Is there a complete gap above band 1 of a tetragonal lattice with space group P4/mmm?

An atom in the infinite continuum has H = −∇² + V with

V = −cos z − 0.5 (cos x cos z + cos y cos z).

The coordinates are the phases bᵢ·r of the cell's reciprocal basis, so ∇² = ∂x² + ∂y² + 0.75∂z², with energies in units of ħ²b₁²/2m. Reciprocal vectors G = (h, j, l) have integer entries, and |G|² = h² + j² + 0.75l². Bound Δ = min E₂(k) − max E₁(k), over the whole Brillouin zone of the primitive cell.

Bounds are rounded outwards (lower ones down, upper ones up), and squared distances are rounded up. Percentages and bounds on Δ come from the printed numbers, unless marked “before rounding” or “by slope”.

Term by term, V ≥ v = −(1×1 + 0.5×2) = −2.

Symmetry and time reversal leave 1/16 of the zone, a polyhedron with corners Γ = (0, 0, 0), Z = (0, 0, 1/2), X = (1/2, 0, 0), R = (1/2, 0, 1/2), M = (1/2, 1/2, 0) and A = (1/2, 1/2, 1/2), where |k|² ≤ 11/16. Plane waves up to a cutoff give upper bounds. On the rest H(k) ≥ d(G) = (|G| − |k|max)² − 2. If every d exceeds 0.6, subtracting Σ V|G⟩⟨G|V/(d − 0.6) over them (Schur) gives a lower matrix, whose levels below 0.6 are lower bounds at every k. Where a coarse search puts the edges, the two matrices give:

G² up to | waves | least d | E₁ at A | E₂ at X
3 | 29 | (√4 − 0.829)² − 2 ≈ −0.6 | ≤ −0.233, no lower bound | ≤ −0.086, no lower bound
5.75 | 81 | (√6.75 − 0.829)² − 2 ≈ 1.1 | [−0.381, −0.324] | [−0.119, −0.107]
9.75 | 147 | (√10 − 0.829)² − 2 ≈ 3.4 | [−0.33350, −0.33272] | [−0.108474, −0.108379]
14.75 | 277 | (√15.75 − 0.829)² − 2 ≈ 7.9 | [−0.333116, −0.333104] | [−0.108418, −0.108416]

With 277 waves, the symmetry points and corners show that Δ ≤ −0.108 + 0.334 = 0.226:

k | levels for V = 0 | E₁ | E₂
Γ | 0, 3/4 (×2) | [−0.573, −0.572] | [0.475, 0.476]
Z | 3/16 (×2) | [−0.564, −0.563] | [0.434, 0.435]
X | 1/4 (×2) | [−0.454, −0.453] | [−0.109, −0.108]
R | 7/16 (×4) | [−0.448, −0.447] | [−0.090, −0.089]
M | 1/2 (×4) | [−0.337, −0.336] | [0.020, 0.021]
A | 11/16 (×8) | [−0.334, −0.333] | [0.031, 0.032]

In between, use that H(k) − |k|² is affine in k. Cut the domain into eight cells and freeze the lowest state of each centre. Its energy is at least E₁ and convex in k, so the corners prove E₁ ≤ −0.190:

corners (worst 6 cells) | top Ritz value there
(1/4, 1/4, 1/4), X, M, A | −0.411, −0.367, −0.244, −0.190
(1/4, 1/4, 1/4), X, R, A | −0.412, −0.360, −0.399, −0.199
(1/4, 1/4, 1/4), (1/4, 1/4, 1/2), R, A | −0.428, −0.450, −0.387, −0.218
(1/4, 1/4, 0), X, M, (1/4, 1/4, 1/4) | −0.457, −0.393, −0.222, −0.432
Γ, X, R, (1/4, 1/4, 1/4) | −0.497, −0.370, −0.313, −0.459
Γ, Z, R, (1/4, 1/4, 1/4) | −0.489, −0.524, −0.323, −0.460

For E₂, cut the domain afresh, and in each cell add to the lower matrix a large multiple of the projector on the centre's lowest state. That has rank one, so the least eigenvalue μ is still at most E₂. For any point c, μ − |k − c|² is concave in k, so its least value at the corners bounds the whole cell. With rounded entries this gives E₂ ≥ −0.205:

corners (worst 6 cells) | μ there | c | squared distance to c | least difference
Γ, X, M, (1/4, 1/4, 1/4) | 0.423, −0.165, −0.108, 0.134 | (0.5, 0.19, 0) | 0.287, 0.037, 0.097, 0.113 | −0.205
(1/4, 1/4, 1/4), X, M, A | 0.079, −0.119, −0.044, −0.034 | (0.5, 0.2, 0.2) | 0.067, 0.070, 0.120, 0.158 | −0.192
(1/4, 1/4, 1/4), Z, R, A | 0.134, 0.422, −0.147, −0.097 | (0.5, 0.2, 0.5) | 0.112, 0.290, 0.040, 0.090 | −0.187
Γ, X, (1/4, 0, 1/4), (1/4, 1/4, 1/4) | 0.456, −0.184, 0.093, 0.128 | X | 0.250, 0, 0.110, 0.172 | −0.184
Γ, Z, R, (1/4, 1/4, 1/4) | 0.459, 0.407, −0.183, 0.126 | R | 0.438, 0.250, 0, 0.172 | −0.183
(1/4, 0, 1/4), X, R, (1/4, 1/4, 1/4) | 0.075, −0.142, −0.124, 0.121 | (0.5, 0, 0.23) | 0.063, 0.040, 0.055, 0.126 | −0.182

Conversely, E₁ ≥ −0.333116 at A and E₂ ≤ −0.108416 at X, so Δ ≤ 0.224700. The slack is the distance to that, as a share of its size. Now bisect the worst cell repeatedly, each half keeping its parent's bound if that is better. Here the corner values and distances aren't rounded. For comparison, the last column uses only that √(E + 2) has slope at most 1 in k, with at least as many cells.

cells | max E₁ ≤ | min E₂ ≥ | Δ ≥ | slack | time | Δ ≥, by slope
3 + 3 | −0.114 | −0.228 | −0.114 | 151% | 0.1 s | −2.041
8 + 8 | −0.190 | −0.202 | −0.012 | 105% | 0.5 s | −1.457
40 + 40 | −0.304 | −0.133 | 0.171 | 24% | 2.7 s | −0.698
200 + 200 | −0.33237 | −0.10860 | 0.22377 | 0.41% | 16 s | −0.224
800 + 200 | −0.33310 | −0.10860 | 0.22450 | 0.089% | 26 s | −0.005

So 0.22450 ≤ Δ ≤ 0.224700, and the gap is complete. Before rounding, the cutoff's uncertainty in the two levels behind the upper bound makes up 6.3% of this interval. Discarding the cells whose bounds rule them out puts the maximum within 0.076 of A and the minimum within 0.11 of X, up to symmetry, so the gap is indirect.

The same proof at other depths gives:

V scaled by | max E₁ | min E₂ | Δ
0.25 | [0.477, 0.478] | [0.222, 0.225] | [−0.256, −0.252]
0.5 | [0.231, 0.232] | [0.149, 0.150] | [−0.083, −0.081]
0.75 | [−0.042, −0.040] | [0.036, 0.037] | [0.076, 0.079]
1 | [−0.333116, −0.33310] | [−0.10860, −0.108416] | [0.22450, 0.224700]

The gap opens between 0.5 and 0.75 times this depth.